Building the Kantorovich potential of six electrons on 13 sites of a square lattice

A finite lattice model has six electrons, at most one per site. The sites are A (3,0), B (0,1), C (1,1), D (2,1), E (3,1), F (4,1), G (1,2), H (2,2), J (3,2), K (4,2), L (2,3), M (3,3), P (3,4):

        A
  B C D E F
    G H J K
      L M
        P

The Coulomb pair energy 100/r is rounded to w = 100, 71, 50, 45, 35, 33, 32, 28, 25, 24, 24 at squared distances r² = 1, 2, 4, 5, 8, 9, 10, 13, 16, 17, 18. The mean occupations are ρ = A 0.3, B 0.2, C 0.2, D 0.3, E 0.6, F 0.8, G 0.3, H 0.4, J 0.8, K 0.9, L 0.3, M 0.6, P 0.3. A plan is a mixture of configurations (lists of occupied sites) with these means, and V is the least mean repulsion of any plan. No quantum state with these occupations has less.

The pair energies are
   B   C   D   E   F   G   H   J   K   L   M   P
A 32  45  71 100  71  35  45  50  45  32  33  25
B    100  50  33  25  71  45  32  24  35  28  24
C        100  50  33 100  71  45  32  45  35  28
D            100  50  71 100  71  45  50  45  32
E                100  45  71 100  71  45  50  33
F                     32  45  71 100  35  45  32
G                        100  50  33  71  45  35
H                            100  50 100  71  45
J                                100  71 100  50
K                                     45  71  45
L                                        100  71
M                                            100

Given any potential u on the sites, call a configuration's repulsion minus its sum of u its net energy. If c is the lowest of the 1716 net energies, averaging gives V ≥ c + Σ u_i ρ_i. Start from the Hartree potential Σ_{j≠i} w_ij ρ_j, rounded: u = A 299, B 205, C 286, D 362, E 396, F 329, G 287, H 386, J 410, K 340, L 336, M 348, P 263. The lowest is ACFJLP, with c = 704 − 299 − 286 − 329 − 410 − 336 − 263 = −1219, so V ≥ −1219 + 2060.3 = 841.3.

If every lowest configuration has at most k electrons in a set S, but ρ(S) > k, raising u on S by δ gains δ(ρ(S) − k), until a fuller configuration ties. Each step scans many sets for an S with a large gain. It lists the configurations that are lowest, then one that ties with them soonest and its present net energy.
1. S = FJKM has ρ = 3.1 but gets 2 from ACFJLP. ACFHJM has 3 there, at 860 − 299 − 286 − 329 − 386 − 410 − 348 = −1198, so δ = 21. Now u = (299, 205, 286, 362, 396, 350, 287, 386, 431, 361, 336, 369, 263), c = −1261, V ≥ 864.4.
2. S = BEFJK has ρ = 3.3 but gets 2 from ACFHJM, ACFJLP. CEFHKM has 3 there, at 895 − 286 − 396 − 350 − 386 − 361 − 369 = −1253, so δ = 8. Now u = (299, 213, 286, 362, 404, 358, 287, 386, 439, 369, 336, 369, 263), c = −1277, V ≥ 874.8.
3. S = AEFJKMP has ρ = 4.3 but gets 4 from ACFHJM, ACFJLP, CEFHKM, CEFJLP. ACFJMP has 5 there, at 763 − 299 − 286 − 358 − 439 − 369 − 263 = −1251, so δ = 26. Now u = (325, 213, 286, 362, 430, 384, 287, 386, 465, 395, 336, 395, 289), c = −1381, V ≥ 882.6.
4. S = DEFJK has ρ = 3.4 but gets at most 3 from ACFHJM, ACFJLP, ACFJMP, CEFHKM, CEFJLP. DFGJKP has 4 there, at 817 − 362 − 384 − 287 − 465 − 395 − 289 = −1365, so δ = 16. Now u = (325, 213, 286, 378, 446, 400, 287, 386, 481, 411, 336, 395, 289), c = −1429, V ≥ 889.
5. S = BEGJKLM has ρ = 3.7 but gets 3 from CEFHKM, CEFJLP, DFGJKP. AEGJKM has 5 there, at 928 − 325 − 446 − 287 − 481 − 411 − 395 = −1417, so δ = 12/2 = 6. Now u = (325, 219, 286, 378, 452, 400, 293, 386, 487, 417, 342, 401, 289), c = −1447, V ≥ 893.2.
6. S = HJ has ρ = 1.2 but gets 1 from AEGJKM, CEFHKM, CEFJLP, DFGJKM, DFGJKP. AFHJKP has 2 there, at 874 − 325 − 400 − 386 − 487 − 417 − 289 = −1430, so δ = 17. Now u = (325, 219, 286, 378, 452, 400, 293, 403, 504, 417, 342, 401, 289), c = −1464, V ≥ 896.6.
7. S = EFJK has ρ = 3.1 but gets 3 from AEGJKM, AFHJKP, CEFHKM, CEFJLP, DFGJKM, DFGJKP. CEFJKL has 4 there, at 943 − 286 − 452 − 400 − 504 − 417 − 342 = −1458, so δ = 6. Now u = (325, 219, 286, 378, 458, 406, 293, 403, 510, 423, 342, 401, 289), c = −1482, V ≥ 897.2.
8. S = DEHJKLMP has ρ = 4.2 but gets 4 from AEGJKM, AFHJKP, CEFHKM, CEFJKL, CEFJKP, CEFJLP, DFGJKM, DFGJKP, EFGJKP. DFJKLP has 5 there, at 868 − 378 − 406 − 510 − 423 − 342 − 289 = −1480, so δ = 2. Now u = (325, 219, 286, 380, 460, 406, 293, 405, 512, 425, 344, 403, 291), c = −1490, V ≥ 897.6.
9. S = B has ρ = 0.2 but gets none from AEGJKM, AFHJKP, CEFHKM, CEFJKL, CEFJKP, CEFJLP, DFGJKM, DFGJKP, DFJKLP, EFGJKP. BEFHJM has 1 there, at 916 − 219 − 460 − 406 − 405 − 512 − 403 = −1489, so δ = 1. Now u = (325, 220, 286, 380, 460, 406, 293, 405, 512, 425, 344, 403, 291), c = −1490, V ≥ 897.8.

The lowest configurations can now be mixed into ρ, and such a plan attains the bound:
probability | configuration | repulsion | sum of u
0.2 | AEGJKM | 928 | 2418
0.2 | DFJKLP | 868 | 2358
0.1 | AFHJKP | 874 | 2364
0.1 | BEFHJM | 916 | 2406
0.1 | BEFHKM | 829 | 2319
0.1 | CEFHKM | 895 | 2385
0.1 | CEFJKL | 943 | 2433
0.1 | DFGJKM | 929 | 2419
Hence V = 0.2·928 + 0.2·868 + 0.1·874 + 0.1·916 + 0.1·829 + 0.1·895 + 0.1·943 + 0.1·929 = 897.8, which is 132.52 below the mean field, Σ_{i<j} w_ij ρ_i ρ_j = 1030.32. Relative to that 132.52, the gap was 43% initially, 17% after step 2, 3.5% after step 5, 0.45% after step 7 and 0.15% after step 8.

Other starting points would have given:
trial potential | u, rounded | lowest | V ≥ | gap
zero | 0, 0, 0, 0, 0, 0, 0, 0, 0, 0, 0, 0, 0 | ABGKLP | 623 | 207%
the Fermi–Amaldi potential, 5/6 of Σ_{j≠i} w_ij ρ_j | 250, 171, 238, 301, 330, 275, 239, 322, 342, 284, 280, 290, 219 | ACFJLP | 818.5 | 60%
the potential of ρ less the one unit of charge nearest the site (its own first) | 232, 149, 206, 292, 356, 309, 220, 326, 390, 330, 266, 308, 196 | BEFHKM | 868.8 | 22%